Choosing moments to bound the energy of a C₉H₇ cation with one triangle and one heptagon in the Pariser–Parr–Pople model

The neutral parent is C₉H₇, with the SMILES [CH2]C1=CC=C2C=C2C=C1. Its nine carbons, numbered in that order, have one π orbital each, and the 10 bonds are 1–2–…–9, 2–9 and 5–7. The Hamiltonian is H = −t Σ hᵢⱼ + U Σ nᵢ↑nᵢ↓ + Σ Vᵢⱼ(nᵢ − 1)(nⱼ − 1), where hᵢⱼ = Σσ (c†ᵢσ cⱼσ + h.c.) hops along a bond. Here t = 2.4 eV and U = 11.13 eV. The geometry is idealized as flat, with bonds of 1.4 Å, regular rings and radial bonds from the rings. The last sum has each pair of atoms once. At r Å apart, Vᵢⱼ is the Mataga–Nishimoto form U/(1 + Ur/14.4) rounded to 0.01 eV, which at the shortest distances gives 5.35 eV at 1.40 Å, 3.93 eV at 2.37 Å and 3.77 eV at 2.523 Å.

E₀ is the lowest energy of this finite lattice model with eight π electrons. Which of nine families of constraints raise a lower bound on it most cheaply?

Bounds are rounded outwards (lower ones down, upper ones up). Unless stated otherwise, gaps and percentages come from the printed numbers.

The Hückel levels are −5.794, −4.325, −2.993, −1.068, 0.994, 1.068, 2.993, 4.325 and 4.800 eV, so eight free electrons close a shell below a gap of 2.062 eV, at a total of −28.36 eV. With the interaction, the best determinant found, which breaks spin symmetry with |n↑ − n↓| up to 0.73, gives E₀ ≤ −18.264 eV, and a Lanczos vector of spin 0 over 15,876 determinants gives E₀ ≤ −20.162 eV. Their difference, 1.898 eV, serves as the correlation energy.

A ground state makes the matrix ⟨A†B⟩ positive semidefinite for A, B in any list of operators, and has ⟨A†(Σnᵢ − 8)⟩ = 0, so the least ⟨H⟩ under these conditions is a lower bound. The first list has 1, cᵢσ, nᵢ, nᵢ↑nᵢ↓, cᵢ↑cᵢ↓, the spins Sᵢ and their adjoints. Averaging over spin rotations and the symmetry (3↔9, 4↔8, 5↔7) leaves 156 unknown moments, and the bound is −29.056 eV. No state has the optimal moments found. They make atom 1 empty, single and double with probabilities p₀ = 0.000, p₁ = 1.000 and p₂ = 0.000, for which Cauchy–Schwarz limits |⟨h₁₂⟩| to √(8p₁)(√p₀ + √p₂) = 0.00, yet they have 1.56.

At atom 2 the equations of motion are
  [c₂↑, H] = −2.4c₁↑ − 2.4c₃↑ − 2.4c₉↑ + 11.13n₂↓c₂↑ + φc₂↑,
  [n₂↓c₂↑, H] = 11.13n₂↓c₂↑ + φn₂↓c₂↑ − 2.4(n₂↓c₁↑ − S⁻₂c₁↓ + c†₁↓c₂↑c₂↓) − 2.4(n₂↓c₃↑ − S⁻₂c₃↓ + c†₃↓c₂↑c₂↓) − 2.4(n₂↓c₉↑ − S⁻₂c₉↓ + c†₉↓c₂↑c₂↓),
where φ = 5.35(n₁ − 1) + 5.35(n₃ − 1) + 5.35(n₉ − 1) + 3.77(n₄ − 1) + … is the potential of the other atoms.
They suggest some of these nine candidates, each taken together with adjoints, spin-rotated images and i ↔ j:
- Hubbard operators: nᵢ↓cᵢ↑ on the 9 atoms
- bond hops: c†ᵢσ cⱼσ′ on the 10 bonds
- bond pairs: cᵢσ cⱼσ′ on the 10 bonds
- spin-dressed electrons: Sᶻᵢcⱼ↑ + S⁻ᵢcⱼ↓ on the 10 bonds
- pair-dressed holes: c†ⱼ↓cᵢ↑cᵢ↓ on the 10 bonds
- spin twists: Sᵢ×Sⱼ on the 10 bonds
- distant spin dressings: Sᶻᵢcₖ↑ + S⁻ᵢcₖ↓ on the 11 pairs i, k two bonds apart
- three-site density matrices: ρ ⪰ 0 on the 12 connected triples
- stationarity conditions: ⟨[H, A†B]⟩ = 0, true of any eigenstate, for A and B of the form cᵢ↑ or nᵢ↓cᵢ↑

Each round tries every candidate left. The table gives the share of the remaining gap that it closes, and in brackets the moments that it adds. Of those that close at least 2% and a third of the round's largest share, the best per added moment is kept. A row ends when its family is kept. We stop after six rounds. Figures for sets whose bounds aren't printed use unrounded values.

candidate | round 1 | round 2 | round 3 | round 4 | round 5 | round 6
Hubbard operators | 68% (60)
bond hops | 78% (208) | 47% (197)
bond pairs | 39% (97) | 1% (86) | 6% (68) | 11% (68)
spin-dressed electrons | 0% (176) | 23% (227) | 32% (206)
pair-dressed holes | 40% (164) | 3% (224) | 11% (206) | 19% (335) | 12% (324) | 13% (280)
spin twists | 0% (24) | 0% (24) | 2% (68) | 1% (54) | 2% (54) | 0.3% (46)
distant spin dressings | 0% (202) | 17% (259) | 21% (235) | 18% (392) | 21% (392) | 17% (381)
three-site density matrices | 65% (458) | 41% (424) | 27% (365) | 30% (315) | 23% (304)
stationarity conditions | 0% (75) | 0% (75) | 0.2% (70) | 0.1% (70) | 0.1% (70) | <0.1% (70)

round | added | moments | largest block | seconds for the kept set | E₀ ≥ | gap/correlation energy
1 | Hubbard operators | 216 | 12 | 0.07 | −23.050 | 152%
2 | bond hops | 413 | 23 | 0.2 | −21.692 | 81%
3 | spin-dressed electrons | 619 | 23 | 0.4 | −21.204 | 55%
4 | bond pairs | 687 | 23 | 0.5 | −21.090 | 49%
5 | three-site density matrices | 991 | 23 | 1.3 | −20.881 | 38%
6 | pair-dressed holes | 1271 | 34 | 2.0 | −20.790 | 33%

The spin-dressed electrons work together with the Hubbard operators: they raise the bound by under 0.001 eV in round 1, but by 0.667 eV in round 2. Once the Hubbard operators are in, the gain from bond hops falls from 6.916 eV to 1.358 eV. Leaving one family out of the final set multiplies its gap by 1.24 (Hubbard operators), 1.80 (bond hops), 1.58 (spin-dressed electrons), 1.00 (bond pairs), 1.29 (three-site density matrices) and 1.14 (pair-dressed holes).

Here are some uncertified moments of the optima found, beside the symmetry-averaged trial state's. Some spin correlations are left out.

moment | round 1 | round 2 | round 6 | trial state
⟨n₁⟩ | 0.895 | 0.893 | 0.898 | 0.919
⟨n₂⟩ | 0.933 | 0.943 | 0.982 | 1.011
⟨n₃⟩ | 0.889 | 0.904 | 0.877 | 0.869
⟨n₄⟩ | 0.936 | 0.944 | 0.983 | 1.003
⟨n₅⟩ | 0.855 | 0.850 | 0.808 | 0.770
⟨n₁↑n₁↓⟩ | 0.036 | 0.045 | 0.063 | 0.078
⟨n₂↑n₂↓⟩ | 0.158 | 0.145 | 0.167 | 0.178
⟨n₃↑n₃↓⟩ | 0.087 | 0.087 | 0.098 | 0.102
⟨n₄↑n₄↓⟩ | 0.121 | 0.118 | 0.146 | 0.162
⟨n₅↑n₅↓⟩ | 0.104 | 0.100 | 0.105 | 0.103
⟨h₁₂⟩ | 1.265 | 1.273 | 1.299 | 1.406
⟨h₂₃⟩ | 0.943 | 0.929 | 0.873 | 0.773
⟨h₃₄⟩ | 1.321 | 1.312 | 1.371 | 1.454
⟨h₄₅⟩ | 1.016 | 0.996 | 0.931 | 0.849
⟨h₅₆⟩ | 1.111 | 1.143 | 1.129 | 1.161
⟨S₁·S₂⟩ | – | – | −0.331 | −0.383
⟨S₂·S₃⟩ | – | – | −0.142 | −0.106
⟨S₃·S₄⟩ | – | – | −0.348 | −0.372
⟨S₄·S₅⟩ | – | – | −0.151 | −0.099

The mean occupations per one-electron orbital, each rounded on its own, are:

level | round 1 | round 2 | round 6 | trial state
−5.794 | 1.979 | 1.952 | 1.946 | 1.951
−4.325 | 1.956 | 1.936 | 1.918 | 1.921
−2.993 | 1.911 | 1.918 | 1.910 | 1.898
−1.068 | 1.456 | 1.515 | 1.670 | 1.748
0.994 | 0.311 | 0.252 | 0.210 | 0.236
1.068 | 0.307 | 0.333 | 0.194 | 0.090
2.993 | 0.053 | 0.054 | 0.060 | 0.055
4.325 | 0.026 | 0.037 | 0.045 | 0.043
4.800 | 0.002 | 0.004 | 0.047 | 0.060

With the multipliers checked in interval arithmetic, the families kept give −20.790 ≤ E₀ ≤ −20.162 eV. For the plain Hubbard model on the same graph, in units of t, here is the bracket with the first list and Hubbard operators, and the share of it that one more family closes.

model | Hubbard, U = 1t | Hubbard, U = 2t | Hubbard, U = 4t
E₀ ≤ | −10.171 | −8.842 | −6.971
E₀ ≥ | −10.292 | −9.221 | −7.822
bond hops | 0% | 2% | 7%
bond pairs | 0% | 0% | 0%
spin-dressed electrons | 58% | 59% | 56%
pair-dressed holes | 10% | 7% | 4%
spin twists | 0% | 0% | 0%
distant spin dressings | 45% | 43% | 38%
three-site density matrices | 14% | 24% | 39%
stationarity conditions | 1% | 1% | 1%